The zero-point energy of springs on a graph of six sites and seven bonds

Each site has a position x and a momentum p = −i∂/∂x. Enclose the lowest eigenvalue E₀ of
  (a) 2H = Σ pᵢ² + 4x₁² + 3x₂² + x₃² + 4x₄² + 3x₅² + 3x₆² + 2(x₁ − x₂)² + (x₁ − x₃)² + (x₂ − x₃)² + (x₃ − x₄)² + 3(x₃ − x₅)² + 3(x₄ − x₅)² + 2(x₅ − x₆)²
  (b) 2H = Σ pᵢ² + x₁² + x₂² + 4x₃² + 2x₄² + x₅² + 2x₆² + (x₁ − x₂)² + (x₁ − x₃)² + (x₂ − x₃)² + 3(x₃ − x₄)² + (x₃ − x₅)² + 3(x₄ − x₅)² + 3(x₅ − x₆)²

Bounds are rounded outwards (lower ones down, upper ones up), and the rounded matrix W has its diagonal lowered where the proof needs it. Percentages come from the rounded numbers as printed.

(a) The potential is xᵀKx/2, with K = [[7, −2, −1, 0, 0, 0], [−2, 6, −1, 0, 0, 0], [−1, −1, 7, −1, −3, 0], [0, 0, −1, 8, −3, 0], [0, 0, −3, −3, 11, −2], [0, 0, 0, 0, −2, 5]]. Dropping the springs gives E₀ ≥ 5/2 + 3√3/2 ≥ 5.0980, and a product of Gaussians gives E₀ ≤ ½Σ√Kᵢᵢ = √2 + √5/2 + √6/2 + √7 + √11/2 ≤ 8.0611. The exact answer is ½ tr √K, so let W be a rounded, symmetric √K. With A = ∇ + Wx and R = K − W², 2H = A†·A + ΣWᵢᵢ + xᵀRx. If R is diagonally dominant then R ⪰ 0, and ½ tr W is a lower bound. The energy of the state exp(−xᵀWx/2) exceeds that by ¼ tr(RW⁻¹), which is at most (tr R)/(4w) if W ⪰ w > 0.

Take W = [[2.5, −0.4, −0.2, 0, 0, 0], [−0.4, 2.3, −0.2, 0, 0, 0], [−0.2, −0.2, 2.3, −0.2, −0.5, 0], [0, 0, −0.2, 2.6, −0.5, 0], [0, 0, −0.5, −0.5, 3, −0.4], [0, 0, 0, 0, −0.4, 2]].
Then R = [[0.55, −0.12, −0.12, −0.04, −0.1, 0], [−0.12, 0.51, −0.16, −0.04, −0.1, 0], [−0.12, −0.16, 1.34, −0.27, −0.45, −0.2], [−0.04, −0.04, −0.27, 0.95, −0.3, −0.2], [−0.1, −0.1, −0.45, −0.3, 1.34, 0], [0, 0, −0.2, −0.2, 0, 0.84]], whose diagonal dominates by 0.17, 0.09, 0.14, 0.1, 0.39, 0.44. So E₀ ≥ 7.35. Gershgorin's discs give w = 1.2, and E₀ ≤ 7.35 + 5.53/(4·1.2) = 4081/480 ≤ 8.5021, which does not improve on the earlier upper bound.

Take W = [[2.56, −0.4, −0.22, −0.02, −0.02, 0], [−0.4, 2.36, −0.22, −0.02, −0.02, 0], [−0.22, −0.22, 2.52, −0.24, −0.54, −0.04], [−0.02, −0.02, −0.24, 2.72, −0.52, −0.04], [−0.02, −0.02, −0.54, −0.52, 3.16, −0.38], [0, 0, −0.04, −0.04, −0.38, 2.18]].
Then R = [[0.2372, −0.0812, 0.014, 0.0344, −0.0228, −0.0172], [−0.0812, 0.2212, −0.03, 0.0304, −0.0268, −0.0172], [0.014, −0.03, 0.202, −0.0336, −0.0816, −0.0268], [0.0344, 0.0304, −0.0336, 0.2712, −0.088, −0.0112], [−0.0228, −0.0268, −0.0816, −0.088, 0.3072, −0.0132], [−0.0172, −0.0172, −0.0268, −0.0112, −0.0132, 0.1]], whose diagonal dominates by 0.0676, 0.0356, 0.016, 0.0736, 0.0748, 0.0144. So E₀ ≥ 7.75. Gershgorin's discs give w = 1.26, and E₀ ≤ 7.75 + 1.3388/(4·1.26) ≤ 8.0157.

Hence 7.75 ≤ E₀ ≤ 8.0157, a gap of 9.1% of the upper bound on what the springs add (8.0157 − 5.098 = 2.9177). Numerically (uncertified) E₀ ≈ 7.8720, so the upper bound has 54% of the slack.

(b) Now K = [[3, −1, −1, 0, 0, 0], [−1, 3, −1, 0, 0, 0], [−1, −1, 10, −3, −1, 0], [0, 0, −3, 8, −3, 0], [0, 0, −1, −3, 8, −3], [0, 0, 0, 0, −3, 5]]. Without springs, E₀ ≥ 5/2 + √2 ≥ 3.9142, and a product of Gaussians gives E₀ ≤ ½Σ√Kᵢᵢ = 2√2 + √3 + √5/2 + √10/2 ≤ 7.2597.

Keeping only the diagonal and the bonds, take W = [[1.5, −0.3, −0.2, 0, 0, 0], [−0.3, 1.5, −0.2, 0, 0, 0], [−0.2, −0.2, 2.9, −0.5, −0.2, 0], [0, 0, −0.5, 2.5, −0.6, 0], [0, 0, −0.2, −0.6, 2.5, −0.6], [0, 0, 0, 0, −0.6, 1.9]].
Then R = [[0.62, −0.14, −0.18, −0.1, −0.04, 0], [−0.14, 0.62, −0.18, −0.1, −0.04, 0], [−0.18, −0.18, 1.22, −0.42, −0.22, −0.12], [−0.1, −0.1, −0.42, 1.14, −0.1, −0.36], [−0.04, −0.04, −0.22, −0.1, 0.99, −0.36], [0, 0, −0.12, −0.36, −0.36, 1.03]], whose diagonal dominates by 0.16, 0.16, 0.1, 0.06, 0.23, 0.19. So E₀ ≥ 6.4. Gershgorin's discs give w = 1, and E₀ ≤ 6.4 + 5.62/(4·1) = 7.805, which does not improve on the earlier upper bound.

Take W = [[1.64, −0.32, −0.22, −0.04, −0.02, 0], [−0.32, 1.64, −0.22, −0.04, −0.02, 0], [−0.22, −0.22, 3.04, −0.54, −0.24, −0.04], [−0.04, −0.04, −0.54, 2.66, −0.58, −0.08], [−0.02, −0.02, −0.24, −0.58, 2.64, −0.64], [0, 0, −0.04, −0.08, −0.64, 2.12]].
Then R = [[0.1576, −0.0008, −0.0672, 0.0288, 0.0032, −0.0248], [−0.0008, 0.1576, −0.0672, 0.0288, 0.0032, −0.0248], [−0.0672, −0.0672, 0.3108, −0.082, 0.0156, 0.0096], [0.0288, 0.0288, −0.082, 0.2868, −0.1084, −0.0104], [0.0032, 0.0032, 0.0156, −0.1084, 0.226, −0.0096], [−0.0248, −0.0248, 0.0096, −0.0104, −0.0096, 0.088]], whose diagonal dominates by 0.0328, 0.0328, 0.0692, 0.0284, 0.086, 0.0088. So E₀ ≥ 6.87. Gershgorin's discs give w = 1.04, and E₀ ≤ 6.87 + 1.2268/(4·1.04) ≤ 7.1650.

Hence 6.87 ≤ E₀ ≤ 7.1650, a gap of 9.1% of the upper bound on what the springs add (7.165 − 3.9142 = 3.2508). Numerically E₀ ≈ 7.0000, so the upper bound has 56% of the slack.